Quantum Max Cut on a graph with 7 vertices and 9 edges

On 7 qubits, hᵢⱼ = (1 − SWAPᵢⱼ)/2 projects on a singlet. Bound the top eigenvalue λ of Σ hᵢⱼ over the 9 edges 1–2, 2–3, 2–5, 2–6, 2–7, 3–4, 4–5, 4–6, 6–7.

Bounds are rounded outwards (lower ones down, upper ones up). Percentages come from the printed bounds, and the share of λ that the matching achieves is rounded down.

Any state's score bounds λ from below. A maximum cut, {1,3,5,6,7} | {2,4}, misses 6–7, and scores 8/2 as a product state. Singlets on the matching 1–2, 3–4, 6–7 leave 1/4 on the other edges, and score 3 + 6/4 = 4.5.

From above, a star of d edges has Σh ≤ (d+1)/2, so the positive parts of 2⟨h⟩ − 1 form a fractional matching. Its dual, yᵢ + yⱼ ≥ 1 with y = 1 on {2,4,6} (0 elsewhere), gives λ ≤ (9 + 3)/2 = 6.

Squares of Hermitian operators are nonnegative, and expand by h² = h and {hᵢⱼ, hᵢₖ} = (hᵢⱼ + hᵢₖ − hⱼₖ)/2.
  (2 − (h₁₂ + h₂₃ + h₂₅))² = 4 − 2(h₁₂ + h₂₃ + h₂₅) − 0.5(h₁₃ + h₁₅ + h₃₅), weight 3
  (2 − (h₃₄ + h₄₅ + h₄₆))² = 4 − 2(h₃₄ + h₄₅ + h₄₆) − 0.5(h₃₅ + h₃₆ + h₅₆), weight 3
  (3 − 2(h₂₆ + h₂₇ + h₆₇))² = 9 − 6(h₂₆ + h₂₇ + h₆₇), weight 1
The weighted sum is ≥ 0, with constant 3×4 + 3×4 + 9 = 33. Dropping non-edges, each coefficient of −h should reach 6:
  1–2: 3×2 = 6
  2–3, 2–5: 3×2 = 6
  2–6: 6
  2–7: 6
  3–4, 4–5: 3×2 = 6
  4–6: 3×2 = 6
  6–7: 6
So λ ≤ 33/6 = 5.5.

Diagonalization certifies 5.30332 ≤ λ ≤ 5.30333. Measured from the lower end, the stars are 13% off and these squares 3.7%. At level k of a hierarchy, a semidefinite program finds the best sum of squares of degree-k polynomials in Paulis or swaps:
  Pauli level 1 (16 moments): λ ≤ 7.7474, 46% off
  swap level 1 (81 moments): λ ≤ 5.3144, 0.21% off
  Pauli level 2 (81 moments): λ ≤ 5.30379, 0.0089% off
  swap level 2 (141 moments, 0.7 s): λ ≤ 5.30333, <0.001% off

Uncertified ⟨h⟩ at swap level 1 (in brackets, the top eigenstate), for one edge of each symmetry class: 0.66 (0.66) on 1–2, 0.65 (0.65) on 2–3, 0.36 (0.38) on 2–6, 0.18 (0.13) on 2–7, 0.71 (0.72) on 3–4, 0.49 (0.46) on 4–6, 0.91 (0.94) on 6–7.

Total spin 7/2 scores 0. For each lower total spin S, the top eigenvalue, and its bound from swap level 1 with ⟨hS²⟩ = S(S+1)⟨h⟩ imposed:
  S = 5/2, irrep [6,1], dimension 7 − 1 = 6: 3.144; bound 3.144
  S = 3/2, irrep [5,2], dimension 21 − 7 = 14: 5.008; bound 5.010
  S = 1/2, irrep [4,3], dimension 35 − 21 = 14: 5.303; bound 5.308
Only S = 1/2 has a bound reaching λ.

By the printed squares alone, the matching achieves 4.5/5.5 ≥ 81.8% of λ.